The ground-state spin of Fe₈Ni₂ as a strip of 8 edge-sharing triangles

Sites 1, 10 are Ni²⁺ (s = 1); sites 2…9 are Fe³⁺ (s = 5/2). H = Σ J Sᵢ·Sⱼ over 17 bonds (model values, cm⁻¹):
J = 20 on 1–3, 2–3, 3–4, 4–5, 5–6, 6–7, 7–8, 8–9, 8–10
J = 10 on 1–2, 2–4, 3–5, 4–6, 5–7, 6–8, 7–9, 9–10
Without diagonalizing, which total spin from 0 to 22 has the least energy E(S)? M is the total Sᶻ.

Bounds, including those in the coupled state's steps, are rounded outwards (lower ones down, upper ones up). Differences and the percentage come from the printed bounds.

Lieb–Mattis fails on the loop 1–2–3–1, with its 3 antiferromagnetic bonds. A best collinear state turns 3, 5, 8 down and frustrates 1–2, 2–4, 3–5, 4–6, 6–7, 7–9, 9–10, for an energy −1400 + 2×425 = −550 and |M| = 7. Others tie with it at |M| = 0, 2 and 5.

S(A) sums the spins on the sites A, and a ⊗ b → c gives the sizes of two spins and of their sum. In a coupled state Sᵢ acts as gᵢS(A) (projection theorem), with g = 1 at first. Joining A to B adds the energy K times the product S(A)·S(B), where K = Σ J gᵢgⱼ over the bonds between them:
  Align S(2,8) to 5: g = 1/2.
  Align S(3,9) to 5: g = 1/2.
  Align S(4,7) to 5: g = 1/2.
  S(2,8) with S₁₀, 5 ⊗ 1 → 4: product (20 − 30 − 2)/2 = −6, K = 20×(1/2) = 10, energy −60; g scales by (30 − 6)/20 = 6/5 and −1/5.
  S(2,8,10) with S₅, 4 ⊗ 5/2 → 13/2: product (48.75 − 20 − 8.75)/2 = 10, K = 0, energy 0; g scales by (20 + 10)/48.75 = 8/13 and 5/13.
  S(2,5,8,10) with S(4,7), 13/2 ⊗ 5 → 13/2: product (48.75 − 48.75 − 30)/2 = −15, K = 10×(24/65)×(1/2) + 20×(5/13)×(1/2) + 10×(5/13)×(1/2) + 20×(24/65)×(1/2) = 147/13, energy −2205/13; g scales by (48.75 − 15)/48.75 = 9/13 and 4/13.
  S(2,4,5,7,8,10) with S₆, 13/2 ⊗ 5/2 → 4: product (20 − 48.75 − 8.75)/2 = −18.75, K = 10×(2/13) + 20×(45/169) + 20×(2/13) + 10×(216/845) = 2112/169, energy < −234.319; g scales by (48.75 − 18.75)/20 = 3/2 and −1/2.
  S(2,4…8,10) with S(3,9), 4 ⊗ 5 → 1: product (2 − 20 − 30)/2 = −24, K = 2×20×(324/845)×(1/2) + 20×(3/13)×(1/2) + 10×(135/338)×(1/2) + 10×(3/13)×(1/2) + 10×(−108/845)×(1/2) = 4221/338, energy < −299.715; g scales by (20 − 24)/2 = −2 and 3.
  S₁ with S(2…10), 1 ⊗ 1 → 0: product (0 − 2 − 2)/2 = −2, K = 10×(−648/845) + 20×(3/2) = 3774/169, energy −7548/169.
So min E ≤ −60 − 2205/13 − 234.319 − 299.715 − 7548/169 < −808.31, with S = 0. A matrix-product state certifies E(0) ≤ −871.14. Any sector with a lower bound above that is out.

Split H − 50M into solvable pieces, whose minima add up to a lower bound. M′ is a piece's own M:
  10 S₁·S₃ is least at 1 ⊗ 5/2 → 3/2: 10×(−3.5) = −35; likewise S₈·S₁₀
  5 S(1,2,3)² − 25M′ is least at spin 2: 5×6 − 25×2 = −20; likewise S(8,9,10)²
  5 S(2,3,4)² − 25M′ is least at spin 3/2: 5×3.75 − 25×(3/2) = −18.75; likewise S(7,8,9)²
  5 S(3,4,5)² is least at spin 1/2: 5×0.75 = 3.75; likewise S(6,7,8)²
  5 S(4,5,6)² − 25M′ is least at spin 3/2: 5×3.75 − 25×(3/2) = −18.75; likewise S(5,6,7)²
Bonds in several pieces get their full J: 2×10 = 20 on 1–3, 2–3, 3–4, 4–5, 5–6 (and bonds equivalent by symmetry). The pieces' fields total 25 on 1, 10; 2×25 = 50 on 2…9. The field missing on single spins costs at most 2×25×1 = 50. Subtract the squares' s(s+1) terms, 982.5. The sum is −2×35 − 2×20 − 2×18.75 + 2×3.75 − 2×18.75 − 50 − 982.5 = −1210, so at M = S, E(S) ≥ −1210 + 50S. That reaches −871.14 at S ≈ 6.78, and excludes S ≥ 7.

A moment bound minimizes ⟨H⟩ requiring only ⟨O†O⟩ ≥ 0 for spin polynomials O of a given degree (at degree 3, scalars and vectors on connected sites), and that S² acts as S(S+1) in the moments used. Optimality adds two facts about a sector's lowest state: ⟨[H, Sᵢ·Sⱼ×Sₖ]⟩ = 0, and ⟨[O, [H, O]]⟩ ≥ 0 for O = Σ c Sᵢ·Sⱼ. Certified bounds on E(S) (costs are for S = 0), with a dash where one wasn't run:
S | multiplets | degree 1 (25 moments, <0.1 s) ≥ | degree 2 (560, 0.5 s) ≥ | + optimality (560, 0.9 s) ≥ | + degree 3 (2784, 11 s) ≥ | trial ≤
0 | 22,266 | −1027.53 | −881.95 | −880.49 | −872.99 | −871.14
1 | 64,441 | −1028.15 | −881.14 | −879.53 | −872.53 | −870.10
2 | 99,945 | −1022.37 | −876.14 | −874.55 | −867.88 | –
3 | 125,559 | −1011.80 | −867.25 | – | – | –
4 | 139,609 | −996.41 | −853.54 | – | – | –
5 | 142,101 | −975.71 | −831.53 | – | – | –
6 | 134,541 | −948.59 | −797.30 | – | – | –
The spins not listed are already excluded.

Degree 1 removes none; degree 2 removes S = 3 to 6; optimality removes none; degree 3 removes S = 2. E(0) is enclosed to 1.85 cm⁻¹ (0.21% of 871.14). The bounds don't decide between S = 0 and 1. The trial energy for S = 1 is 1.04 cm⁻¹ above that for 0, and E(1) is enclosed to 2.43.

Uncertified, symmetrized ⟨Sᵢ·Sⱼ⟩ at S = 0 in the last relaxation (trial state in brackets), for one bond of each symmetry class: 0.75 (0.77) on 1–2, −2.91 (−2.91) on 1–3, −5.51 (−5.51) on 2–3, −2.81 (−2.80) on 2–4, −2.99 (−2.97) on 3–4, −2.80 (−2.85) on 3–5, −4.86 (−4.82) on 4–5, −2.81 (−2.90) on 4–6, −3.44 (−3.37) on 5–6.